A pentagon in the magnetic field B = 2

The vertices are (0, 0), (4, 0), (5, 3), (1, 3) and (0, 2). Bound the lowest eigenvalue λ₁ of the continuum (−i∇ − A)², with curl A = B and hard walls.

Bounds, including that on |A|, are rounded outwards (lower ones down, upper ones up). Percentages come from the printed bounds.

The flux is 2×13/2π = 4.14 quanta. Take A = B(−0.8y + 1.2, 0.2x − 0.5).

corner | A/B | squared
(0, 0) | (1.2, −0.5) | 1.69
(4, 0) | (1.2, 0.3) | 1.53
(5, 3) | (−1.2, 0.5) | 1.69
(1, 3) | (−1.2, −0.3) | 1.53
(0, 2) | (−0.4, −0.5) | 0.41

So |A| ≤ 1.3B, and by the triangle inequality no √λₙ moves faster than 1.3 per unit of B. If the bound so carried for level n exceeds Ritz value n − 1, Lehmann–Goerisch restores tight lower bounds below n. Each step thus spends at least one level. At B = 0, where Lehmann–Goerisch starts the chain from Liu's bound on a higher level, 1.6272 ≤ λ₁ ≤ 1.6273. Each row carries one bound to the next field, checks it against the Ritz value below it, and encloses λ₁ there.

at the old B | new B | carried bound | Ritz | λ₁
λ₃₀ ≥ 34.62 | 0.02 | (√34.62 − 0.026)² ≥ 34.31 | λ₂₉ ≤ 33.69 | 1.627 to 1.628
λ₂₇ ≥ 31.08 | 0.04 | (√31.08 − 0.026)² ≥ 30.79 | λ₂₆ ≤ 29.79 | 1.627 to 1.628
λ₂₄ ≥ 28.61 | 0.06 | (√28.61 − 0.026)² ≥ 28.33 | λ₂₃ ≤ 27.94 | 1.627 to 1.628
λ₂₂ ≥ 26.39 | 0.08 | (√26.39 − 0.026)² ≥ 26.12 | λ₂₁ ≤ 25.30 | 1.628 to 1.629
λ₂₁ ≥ 25.03 | 0.1 | (√25.03 − 0.026)² ≥ 24.77 | λ₂₀ ≤ 23.80 | 1.629 to 1.630
λ₁₉ ≥ 23.24 | 0.2 | (√23.24 − 0.13)² ≥ 22.00 | λ₁₈ ≤ 21.36 | 1.634 to 1.635
λ₁₈ ≥ 21.14 | 0.22 | (√21.14 − 0.026)² ≥ 20.90 | λ₁₇ ≤ 20.29 | 1.636 to 1.637
λ₁₆ ≥ 19.90 | 0.3 | (√19.90 − 0.104)² ≥ 18.98 | λ₁₅ ≤ 18.61 | 1.644 to 1.645
λ₁₅ ≥ 18.52 | 0.32 | (√18.52 − 0.026)² ≥ 18.29 | λ₁₄ ≤ 17.99 | 1.647 to 1.648
λ₁₄ ≥ 17.90 | 0.44 | (√17.90 − 0.156)² ≥ 16.60 | λ₁₃ ≤ 16.27 | 1.664 to 1.665
λ₁₃ ≥ 16.20 | 0.48 | (√16.20 − 0.052)² ≥ 15.78 | λ₁₂ ≤ 15.58 | 1.671 to 1.672
λ₁₂ ≥ 15.46 | 0.6 | (√15.46 − 0.156)² ≥ 14.25 | λ₁₁ ≤ 14.06 | 1.696 to 1.697
λ₁₁ ≥ 14.00 | 0.7 | (√14.00 − 0.13)² ≥ 13.04 | λ₁₀ ≤ 12.84 | 1.721 to 1.722
λ₁₀ ≥ 12.79 | 0.86 | (√12.79 − 0.208)² ≥ 11.34 | λ₉ ≤ 11.19 | 1.768 to 1.769
λ₈ ≥ 10.87 | 0.92 | (√10.87 − 0.078)² ≥ 10.36 | λ₇ ≤ 10.27 | 1.788 to 1.789
λ₇ ≥ 10.22 | 1.2 | (√10.22 − 0.364)² ≥ 8.025 | λ₆ ≤ 7.854 | 1.899 to 1.900
λ₆ ≥ 7.845 | 1.3 | (√7.845 − 0.13)² ≥ 7.133 | λ₅ ≤ 7.066 | 1.945 to 1.946
λ₅ ≥ 7.046 | 1.42 | (√7.046 − 0.156)² ≥ 6.242 | λ₄ ≤ 6.115 | 2.004 to 2.005
λ₄ ≥ 6.110 | 1.68 | (√6.110 − 0.338)² ≥ 4.553 | λ₃ ≤ 4.485 | 2.147 to 2.148
λ₃ ≥ 4.478 | 1.94 | (√4.478 − 0.338)² ≥ 3.161 | λ₂ ≤ 3.091 | 2.309 to 2.310
λ₂ ≥ 3.088 | 2 | (√3.088 − 0.078)² ≥ 2.819 | λ₁ ≤ 2.350 | 2.34986 to 2.34996

After 21 steps with 486 quintic functions (8.2 s), 2.34986 ≤ λ₁ ≤ 2.34996, a width of 0.014% of the magnetic shift, which is about 2.34996 − 1.6272 = 0.72276. The Landau bound λ₁ ≥ B reaches 85% of λ₁, and the diamagnetic bound, which is the field-free 1.6272, reaches 69%. Uncertified, the field-free state has the position covariance C ≈ [0.625, 0.032; 0.032, 0.290], so its shift B² det C/tr C ≈ 0.788 in the best linear gauge is 1.09 times the true one.